CH₂⁷⁺ as an obtuse triangle: a lower bound from the local energy of a combination of Slater functions

An electron moves around these fixed nuclei, with positions (x, y, z) in bohr:
  1: charge 6 at (−0.003, 0.001, 0)
  2: charge 1 at (0.251, 0.545, 0)
  3: charge 1 at (0.314, −0.679, 0)
E is the ground-state energy. In atomic units, without the constant repulsion between the nuclei, H = −∇²/2 + V, where V is the sum over the nuclei of −(charge)/(distance from the nucleus). Write Δ for ∇².
A variational calculation with many Gaussians gives E ≈ −21.004 (computed). The task is to prove a lower bound without a basis set.

Terms that are alike share a coefficient, and are written as sums:
  Σ is over all the nuclei
  Σ_A is over nucleus 1
  Σ_B is over nucleus 2
  Σ_C is over nucleus 3
  Σ_K is over the pair (1, 2), 0.60 apart
  Σ_L is over the pair (1, 3), 0.75 apart
  Σ_M is over the pair (2, 3), 1.2 apart
  Σ_T is over the triple (1, 2, 3)
Inside a sum, a, b and d are the electron's distances from the first, second and third nucleus. So |∇a| = 1 and Δa = 2/a, and c = ∇a·∇b is the cosine of the angle between the directions to the two nuclei. Also r² = x² + y² + z².

For a positive function P, which may have cusps but no kink across a surface, the local energy of φ = P is
  W = Hφ/φ = V − ΔP/(2P).
For any state ψ, integration by parts gives ⟨ψ|H − W|ψ⟩ = ∫|∇ψ − ψ∇φ/φ|²/2 ≥ 0, so E ≥ inf W (Barta's inequality). If P is a linear combination of fixed functions, W ≥ a given bound is one linear constraint on the coefficients for each point, so the best bound comes from linear programs, and needs no integrals. Only a few constraints are active. Adding a multiple of f to P changes W at the rate ((V − W)f − Δf/2)/P. The sum of these rates, weighted by the active constraints' Lagrange multipliers, is the rate at which the best bound starts to change, so it gives the coefficient's sign. The exception is an f that outgrows P far away, as a negative coefficient would then make P negative. Limits are for ε → 0⁺. Where W diverges, the constraint is that its leading coefficient is not negative, and the rates are those of that coefficient. The rates use the printed coefficients. Multipliers and optimized values are only computed. The multipliers add up to 1, apart from those where W diverges, and negligible ones are left out. “Proved” means that P > 0 and W ≥ the bound were verified for all configurations by interval arithmetic on boxes, with 1/r as a coordinate far away, and with each pole bounded through its coefficient. Proved bounds are rounded down, and the gaps and their percentages come from the bounds and E as printed.

Far away, W tends to −k²/2 if P falls off as exp(−kr), so the bound can only approach E if k ≤ √(−2E) ≈ 6.48. Start with equal orbitals on all the nuclei, P = Σ(exp(−6.1a)). At a nucleus, W has a pole with coefficient 6.1/P minus the charge. For one nucleus of each kind:
  nucleus 1: P ≈ 1.036, coefficient −0.112
  nucleus 2: P ≈ 1.026, coefficient 4.945
  nucleus 3: P ≈ 1.011, coefficient 5.034
A negative pole leaves W unbounded below, so this gives no bound.

Each new term comes from a scan of simple ones, with exponents and constants sized from the variational calculation. Every candidate in turn is added, with all the coefficients roughly optimized, and is set aside if that fails or makes them very large. One of the rest is picked by how close its bound comes to the computed E, with a penalty for a long formula. The other candidates shown are sampled afterwards, favouring those that gain, but leaving out any that beat it or nearly tie. Pairs of the candidates shown are tried too, though some may be skipped. A pair is kept only if it looks clearly better than those tried that include the term picked and have no tiny coefficient. The search also tries dropping a term that it added earlier. These tries are reported only when they are adopted.

Round 1. About 130 candidates are tried for a term βf, including these:
  f = Σ_L(exp(−6.1a)/(0.5 + b)), Δf = Σ_L((−12.2/(a(0.5 + b)) + 37.21/(0.5 + b) − 2/(b(0.5 + b)²) + 12.2c/(0.5 + b)² + 2/(0.5 + b)³) exp(−6.1a)).
  f = Σ_C(a² exp(−6.1a)), Δf = Σ_C((6 − 36.6a + 37.21a²) exp(−6.1a)). It outgrows P far away, so β ≥ 0.
  f = Σ_T(exp(−2.1a − 2.1b − 2.1d)).
  f = Σ_M(exp(−5a − 5b)), Δf = Σ_M((−10/a − 10/b + 50 + 50c) exp(−5a − 5b)).
  f = Σ_A(exp(−6.1a)), Δf = Σ_A((37.21 − 12.2/a) exp(−6.1a)).
  f = x² exp(−6.1√(0.05 + r²))/(0.05 + r²), Δf = (2/(0.05 + r²) − 42.7x²/((0.05 + r²)√(0.05 + r²)) − 14x²/(0.05 + r²)² + 37.21r²x²/(0.05 + r²)² + 30.5r²x²/((0.05 + r²)²√(0.05 + r²)) + 8r²x²/(0.05 + r²)³) exp(−6.1√(0.05 + r²)).
  f = Σ_B(a² exp(−10a)), Δf = Σ_B((6 − 60a + 100a²) exp(−10a)).
With all the coefficients optimized again:
  f | best β | bound
  Σ_L(exp(−6.1a)/(0.5 + b)) | 2.0 | −25.2
  Σ_C(a² exp(−6.1a)) | no bound
  Σ_T(exp(−2.1a − 2.1b − 2.1d)) | −0.51 | −26.0
  Σ_M(exp(−5a − 5b)) | −17 | −30.6
  Σ_A(exp(−6.1a)) | 10 | −22.7
  x² exp(−6.1√(0.05 + r²))/(0.05 + r²) | no bound
  Σ_B(a² exp(−10a)) | −22 | −37.1
Keep Σ_A(exp(−6.1a)), so that P = Σ(exp(−6.1a)) + β Σ_A(exp(−6.1a)).
With β = 10, E ≥ −22.67 is proved, which leaves a gap of 1.7 to the computed E.
At the optimum, the active constraint is:
  (1) (0.14, 0.27, 0), 0.30 from nuclei 1 and 2: multiplier 1

Round 2. About 130 candidates are tried for a term γf, including these:
  f = Σ_K(exp(−3.05a − 3.05b)/(a + b)), Δf = Σ_K((−6.1/(a(a + b)) − 6.1/(b(a + b)) + 18.605(1 + c)/(a + b) − 2/(a(a + b)²) − 2/(b(a + b)²) + 12.2(1 + c)/(a + b)² + 4(1 + c)/(a + b)³) exp(−3.05a − 3.05b)).
  f = Σ_B(a² exp(−10a)).
  f = y exp(−6.1√(0.05 + r²))/(0.05 + r²), Δf = (−30.5y/((0.05 + r²)√(0.05 + r²)) − 10y/(0.05 + r²)² + 37.21r²y/(0.05 + r²)² + 30.5r²y/((0.05 + r²)²√(0.05 + r²)) + 8r²y/(0.05 + r²)³) exp(−6.1√(0.05 + r²)).
  f = Σ_L(exp(−3.05a − 6.1b)), Δf = Σ_L((−6.1/a − 12.2/b + 9.3025(5 + 4c)) exp(−3.05a − 6.1b)).
  f = Σ_T(exp(−2.1a − 2.1b − 2.1d)).
  f = Σ_K((a + b) exp(−3.05a − 3.05b)), Δf = Σ_K((2/a − 6.1(a + b)/a + 2/b − 6.1(a + b)/b − 12.2(1 + c) + 18.605(1 + c)(a + b)) exp(−3.05a − 3.05b)). It outgrows P far away, so γ ≥ 0.
  f = Σ_B(a exp(−20a)), Δf = Σ_B((2/a − 80 + 400a) exp(−20a)).
With all the coefficients optimized again:
  f | rate at (1) | best γ | bound
  Σ_K(exp(−3.05a − 3.05b)/(a + b)) | 4.2 | 0.15 | −22.19
  Σ_B(a² exp(−10a)) | 0.038 | 30 | −22.22
  y exp(−6.1√(0.05 + r²))/(0.05 + r²) | 1.8 | 0.20 | −22.38
  Σ_L(exp(−3.05a − 6.1b)) | −0.013 | no gain (meaning under about 1% of what is left to gain)
  Σ_T(exp(−2.1a − 2.1b − 2.1d)) | 0.25 | 25 | −21.66
  Σ_K((a + b) exp(−3.05a − 3.05b)) | 0.40 | 4.0 | −22.05
  Σ_B(a exp(−20a)) | −0.033 | −13 | −22.36
Keep Σ_T(exp(−2.1a − 2.1b − 2.1d)), so that P = Σ(exp(−6.1a)) + β Σ_A(exp(−6.1a)) + γ Σ_T(exp(−2.1a − 2.1b − 2.1d)).
With γ = 30 and β = 70, E ≥ −21.67 is proved, which leaves a gap of 0.67.
At the optimum, the active constraints are:
  (1) (0.06, 0.33, 0), 0.29 from nucleus 2: multiplier 1
  (2) (ε − 0.003, 0.001, 0), on nucleus 1: the coefficient of 1/ε in W, multiplier 9.8

Round 3. So far k = 6.1. Try other values in P = Σ(exp(−ka)) + β Σ_A(exp(−ka)) + γ Σ_T(exp(−ka/3 − kb/3 − kd/3)), with k/3 rounded up to two digits, optimizing the coefficients for each:
  k = 4.6: −86.19
  k = 5.1: −61.35
  k = 5.6: −39.41
  k = 6: −22.60
  k = 6.1: −21.66
  k = 6.4: set aside (meaning that the optimization failed, or made a coefficient far larger)
So k stays at 6.1.

Round 4. About 130 candidates are tried for a term δf, including these:
  f = Σ_M((b − a) exp(−6.1b)), Δf = Σ_M((−2/a + 2/b − 12.2(b − a)/b + 12.2(c − 1) + 37.21(b − a)) exp(−6.1b)).
  f = x² exp(−6.1√(0.05 + r²))/(0.05 + r²).
  f = Σ_K(b² exp(−6.1a)), Δf = Σ_K((6 − 12.2b²/a + 37.21b² − 24.4bc) exp(−6.1a)). It outgrows P far away, so δ ≥ 0.
  f = Σ_M(a exp(−6.1b)), Δf = Σ_M((2/a − 12.2a/b + 37.21a − 12.2c) exp(−6.1b)). It outgrows P far away, so δ ≥ 0.
  f = Σ_C(exp(−6.1a)/(0.5 + a)), Δf = Σ_C((−12.2/(a(0.5 + a)) + 37.21/(0.5 + a) − 2/(a(0.5 + a)²) + 12.2/(0.5 + a)² + 2/(0.5 + a)³) exp(−6.1a)).
  f = Σ_K(exp(−6.1a − 3.05b)), Δf = Σ_K((−12.2/a − 6.1/b + 9.3025(5 + 4c)) exp(−6.1a − 3.05b)).
With all the coefficients optimized again:
  f | rates at (1), (2) | weighted sum | best δ | bound
  Σ_M((b − a) exp(−6.1b)) | 0.00033, −0.00013 | −0.00094 | −7.4 | −21.65
  x² exp(−6.1√(0.05 + r²))/(0.05 + r²) | −0.044, −0.0000038 | −0.044 | −1.4 | −21.59
  Σ_K(b² exp(−6.1a)) | −0.077, 0.00049 | −0.072 | no gain
  Σ_M(a exp(−6.1b)) | −0.0018, −0.00051 | −0.0068 | no gain
  Σ_C(exp(−6.1a)/(0.5 + a)) | −0.0019, −0.00068 | −0.0086 | no gain
  Σ_K(exp(−6.1a − 3.05b)) | 0.11, 0.00022 | 0.11 | 5.0 | −21.36
Keep Σ_K(exp(−6.1a − 3.05b)), so that P = Σ(exp(−6.1a)) + β Σ_A(exp(−6.1a)) + γ Σ_T(exp(−2.1a − 2.1b − 2.1d)) + δ Σ_K(exp(−6.1a − 3.05b)).
With δ = 5, γ = 20 and β = 59, E ≥ −21.37 is proved, which leaves a gap of 0.37.
At the optimum, the active constraints are:
  (1) (0.06, −0.11, 0), 0.13 from nucleus 1: multiplier 0.64
  (2) (−0.05, 0.43, 0), 0.32 from nucleus 2: multiplier 0.36

Round 5. About 130 candidates are tried for a term ηf, including these:
  f = z² exp(−10√(0.1 + r²)), Δf = (2 + 100r²z²/(0.1 + r²) + 10r²z²/((0.1 + r²)√(0.1 + r²)) − 70z²/√(0.1 + r²)) exp(−10√(0.1 + r²)).
  f = Σ_C(a exp(−10a)), Δf = Σ_C((2/a − 40 + 100a) exp(−10a)).
  f = Σ_K(ab exp(−5a − 5b)), Δf = Σ_K((2a/b + 2b/a − 10a(2 + c) − 10b(2 + c) + 2c + 50ab(1 + c)) exp(−5a − 5b)).
  f = Σ_L((b − a) exp(−6.1b)), Δf = Σ_L((−2/a + 2/b − 12.2(b − a)/b + 12.2(c − 1) + 37.21(b − a)) exp(−6.1b)).
  f = Σ_K((a + b)² exp(−3.05a − 3.05b)), Δf = Σ_K((4(a + b)/a − 6.1(a + b)²/a + 4(a + b)/b − 6.1(a + b)²/b + 4(1 + c) − 24.4(1 + c)(a + b) + 18.605(1 + c)(a + b)²) exp(−3.05a − 3.05b)). It outgrows P far away, so η ≥ 0.
  f = Σ_M(exp(−1.22a − 4.88b)), Δf = Σ_M((−2.44/a − 9.76/b + 1.4884(17 + 8c)) exp(−1.22a − 4.88b)).
With all the coefficients optimized again:
  f | rates at (1), (2) | weighted sum | best η | bound
  z² exp(−10√(0.1 + r²)) | −0.0012, −0.00095 | −0.0011 | −57 | −21.30
  Σ_C(a exp(−10a)) | −0.0021, −0.000061 | −0.0014 | −6.3 | −21.35
  Σ_K(ab exp(−5a − 5b)) | −0.00091, 0.012 | 0.0037 | 62 | −21.28
  Σ_L((b − a) exp(−6.1b)) | −0.00015, −0.00093 | −0.00043 | no gain
  Σ_K((a + b)² exp(−3.05a − 3.05b)) | −0.036, 0.094 | 0.011 | no gain
  Σ_M(exp(−1.22a − 4.88b)) | −0.020, −0.00041 | −0.013 | −2.6 | −21.32
Keep Σ_K(ab exp(−5a − 5b)), so that P = Σ(exp(−6.1a)) + β Σ_A(exp(−6.1a)) + γ Σ_T(exp(−2.1a − 2.1b − 2.1d)) + δ Σ_K(exp(−6.1a − 3.05b)) + η Σ_K(ab exp(−5a − 5b)).
With η = 60, δ = 5, γ = 23 and β = 93, E ≥ −21.29 is proved, which leaves a gap of 0.29.
At the optimum, the active constraints are:
  (1) (0.12, −0.07, 0), 0.14 from nucleus 1: multiplier 0.87
  (2) (0.1, 0.41, 0), 0.20 from nucleus 2: multiplier 0.07
  (3) (0.08, −0.35, 0), 0.36 from nucleus 1: multiplier 0.06

Round 6. About 130 candidates are tried for a term ζf, including these:
  f = Σ_L(ab exp(−5a − 5b)), Δf = Σ_L((2a/b + 2b/a − 10a(2 + c) − 10b(2 + c) + 2c + 50ab(1 + c)) exp(−5a − 5b)).
  f = Σ_K((b² − a²) exp(−10b)), Δf = Σ_K((20a²/b − 60b − 100a² + 40ac + 100b²) exp(−10b)).
  f = Σ_K((a + b) exp(−3.05a − 3.05b)). It outgrows P far away, so ζ ≥ 0.
  f = Σ_T((a + b + d) exp(−2.1a − 2.1b − 2.1d)).
  f = Σ_L(exp(−4.88a − 1.22b)), Δf = Σ_L((−9.76/a − 2.44/b + 1.4884(17 + 8c)) exp(−4.88a − 1.22b)).
  f = Σ_M((a² − b²) exp(−10a)), Δf = Σ_M((−60a + 20b²/a + 100a² − 100b² + 40bc) exp(−10a)).
With all the coefficients optimized again:
  f | rates at (1), (2), (3) | weighted sum | best ζ | bound
  Σ_L(ab exp(−5a − 5b)) | −0.00090, −0.00019, 0.0056 | −0.00046 | −32 | −21.270
  Σ_K((b² − a²) exp(−10b)) | −0.00046, 0.17, −0.00015 | 0.011 | 0.45 | −21.273
  Σ_K((a + b) exp(−3.05a − 3.05b)) | −0.019, 0.13, 0.0028 | −0.0073 | no gain
  Σ_T((a + b + d) exp(−2.1a − 2.1b − 2.1d)) | −0.018, 0.062, 0.040 | −0.0089 | −7.1 | −21.225
  Σ_L(exp(−4.88a − 1.22b)) | 0.022, −0.016, 0.098 | 0.024 | 10 | −21.152
  Σ_M((a² − b²) exp(−10a)) | 0.0011, 0.23, −0.000015 | 0.017 | no gain
Keep Σ_L(exp(−4.88a − 1.22b)), so that P = Σ(exp(−6.1a)) + β Σ_A(exp(−6.1a)) + γ Σ_T(exp(−2.1a − 2.1b − 2.1d)) + δ Σ_K(exp(−6.1a − 3.05b)) + η Σ_K(ab exp(−5a − 5b)) + ζ Σ_L(exp(−4.88a − 1.22b)).
With ζ = 10, η = 80, δ = 17, γ = 10 and β = 108, E ≥ −21.154 is proved, which leaves a gap of 0.15.

So far, P = Σ(exp(−6.1a)) + 108 Σ_A(exp(−6.1a)) + 10 Σ_T(exp(−2.1a − 2.1b − 2.1d)) + 17 Σ_K(exp(−6.1a − 3.05b)) + 80 Σ_K(ab exp(−5a − 5b)) + 10 Σ_L(exp(−4.88a − 1.22b))
gives E ≥ −21.154. The gap is 0.71% of the binding energy, −E.

The search went further. Those steps are left out, as each gained little or was not proved, but they did lead to a better bound. The best one proved is E ≥ −21.135, which leaves a gap of 0.13, and comes from
  P = Σ(exp(−6.1a)) + 99 Σ_A(exp(−6.1a)) + 8 Σ_T(exp(−2.1a − 2.1b − 2.1d)) + 16 Σ_K(exp(−6.1a − 3.05b)) + 90 Σ_K(ab exp(−5a − 5b)) + 9 Σ_L(exp(−4.88a − 1.22b)) − 17y² exp(−10√(0.05 + r²)).